Delsarte–Yudin and Cohn–Woo three-point bounds for 27 axes on ℝP³ with the frame potential (1 − r²)⁷

N = 27 undirected axes in ℝ⁴ act as classical particles. Two at an angle θ have the distance r = sin θ. (As unit quaternions they are orientations of a rigid body, and θ is half the rotation angle.) The energy E sums (1 − r²)⁷ over all 351 pairs, and E₀ is its minimum.

Bounds are rounded outwards (lower ones down, upper ones up). The percentages that pairs and triples leave or close come from the printed bounds, and shares of the slack are rounded so that they add up.

With t = cos²θ, a pair has f(t) = t⁷. The zonal polynomials of ℝP³ are P₁ = (4t − 1)/3, P₂ = (16t² − 12t + 1)/5, P₃ = (64t³ − 80t² + 24t − 1)/7, P₄ = (256t⁴ − 448t³ + 240t² − 40t + 1)/9, … By the addition theorem, each structure factor S_k = 1 + (2/27) Σ_pairs P_k(t) is a sum of squares. For h = Σ c_k P_k,
E = 364.5 c₀ − 13.5 h(1) + Σ_pairs (f − h) + 13.5 Σ_(k≥1) c_k S_k,
so E₀ ≥ 364.5 c₀ − 13.5 h(1) if h ≤ f and c₁, c₂, … ≥ 0.

Where should h touch f? The uniform moments are ⟨t^j⟩ = 1/4, 1/8, 5/64, 7/128, … If S₁ to S_m vanished, a particle's 26 partners would have Σ t^j = 27⟨t^j⟩ − 1 = 23/4, 19/8, 71/64, 61/128, … up to j = m. Rule m, the Gauss or Radau quadrature for these sums, puts w partners at each root t of a polynomial. As f's derivatives are nonnegative, its Hermite interpolant there is an h ≤ f. Each has c_k ≥ 0, and proves E₀ ≥ 13.5 Σ w f. The last column is the rule's own 1 + Σ w P_(m+1)(t), which no real configuration can make negative. All entries are calculated from the unrounded t and w.
m | polynomial | t (w) | f(t) | lower bound | S_(m+1)
1 | 104t − 23 | 0.221 (26) | 2.587×10⁻⁵ | 0.009 | −3.5
2 | t(46t − 19) | 0 (12.08), 0.413 (13.92) | 0, 0.002051 | 0.385 | −1.2
3 | 272t² − 144t + 7 | 0.054 (15.69), 0.475 (10.31) | 1.365×10⁻⁹, 0.005477 | 0.762 | 1.4
At m = 4, the rule has a root outside (0, 1). Rule 3 has S₅ = 2.9, S₆ = −1.2, S₇ = 1.6, S₈ = 1.2, S₉ = 1.4. Imposing S_k ≥ 0 up to k = 16 gives 0.809.

For an explicit h of degree 3, round the nodes to 0.05, 0.05, 0.5, 0.5 (doubled where h is tangent). Calculated unrounded and shown to 6 decimals (or to one digit where that would give 0), f's divided differences are
order 0: 8×10⁻¹⁰, 8×10⁻¹⁰, 0.007813, 0.007813
order 1: 1×10⁻⁷, 0.017361, 0.109375
order 2: 0.03858, 0.204475
order 3: 0.368656
h = 8×10⁻¹⁰ + (1×10⁻⁷)(t − 0.05) + 0.03858(t − 0.05)² + 0.368656(t − 0.05)²(t − 0.5)
= −0.000364 + 0.015497t − 0.182614t² + 0.368656t³
= 0.009484 + 0.064429 P₁ + 0.08694 P₂ + 0.040322 P₃.
Here f − h = (t − 0.05)²(t − 0.5)² f⁽⁴⁾(ξ)/24 ≥ 0, h(1) = 0.201175 and E₀ ≥ 0.74.

Could real particles follow rule 3? Call its shells A, B. The polynomials ℓ_a = Σ ℓ_ak P_k that are 1 on shell a and 0 on the others are 0.5349 − 1.781 P₁, 0.4651 + 1.781 P₁. Sums of their products would be uniform averages, so a pair in shell c, at t, would carry 27 Σ ℓ_ak ℓ_bk P_k(t)/n_k − ℓ_a(1)δ_bc − ℓ_b(1)δ_ac triangles with the other sides a and b, where n_k = 1, 9 counts harmonics. The table uses the unrounded t and ℓ.
ab on c | Gram determinant (best signs) | count
AA on A | 0.863 | 7.733
AB on A | 0.491 | 6.956
BB on A | 0.217 | 3.355
AA on B | 0.491 | 10.584
AB on B | 0.217 | 5.105
BB on B | 0.229 | 4.206
The counts aren't all integers.

For three distinct particles x, y, z let u = x·y, v = x·z, p = y·z − uv and q = (1 − u²)(1 − v²). The zonal polynomials of the azimuths about x become Q₀ = 1, Q₁ = p, Q₂ = (3p² − q)/2, Q₃ = (5p³ − 3pq)/2, Q₄ = (35p⁴ − 30p²q + 3q²)/8, Q₅ = (63p⁵ − 70p³q + 15pq²)/8, … Averaged over triples, for i, j of the parity of k, M_k[i, j] = 25⟨u^i v^j Q_k⟩ + ⟨u^(i+j) (1 − u²)^k⟩ is positive semidefinite, by the same addition theorem, and the Gram determinant requires q ≥ p². A semidefinite program adds this up to total degree D, and interval arithmetic verifies its bound.
D | moments | nearest shells t (w) with w > 0.06, uncertified | lower bound | seconds
12 | 33 | 0 (5.3), 0.09 (10.9), 0.48 (9.7) | no gain | 0.3
16 | 63 | 0.01 (6.4), 0.1 (9.9), 0.48 (9.7) | 0.828 | 0.5
20 | 107 | 0.004 (5.3), 0.06 (4.9), 0.14 (6.5), 0.49 (9.3) | 0.861 | 4.4
24 | 168 | 0.01 (7.6), 0.1 (5.6), 0.17 (3.6), 0.49 (9.2) | 0.8644 | 42
At D = 16 the partners aren't all resolved into sharp shells. Each t is a group's mean, and the rms spread about the means is 0.02.

The best of 1000 numerical descents has, numerically, 12 kinds of site, with t from 3×10⁻⁶ to 0.594. Its verified energy gives 0.8644 ≤ E₀ ≤ 0.9614. Pairs alone leave 16% of the upper bound. Triples close 0% of that at D = 12, 12.5% at D = 16, 34.1% at D = 20 and 36.4% at D = 24, leaving 10%.

At D = 20 the gain over pairs (uncertified) falls to 89% without M₀, 45% without M₁, 58% without M₂, 31% without M₃, 58% without M₄ and 64% without M₅. It stays above 95% without q ≥ p². These tests don't cover the other constraints. At D = 24, S₁ to S₇ are 0.00089, 0.0044, 0.019, 1.6, 1.9, 0.34, 0.20 in the relaxed optimum and 0.0056, 0.013, 0.033, 1.7, 1.7, 0.40, 0.62 in the trial. On the trial, the certificate's slack comes from M₆ (26%), M₄ (17%), M₅ (17%), M₃ (14%), penalized triangles (10%), M₂ (9%) and smaller terms (7%).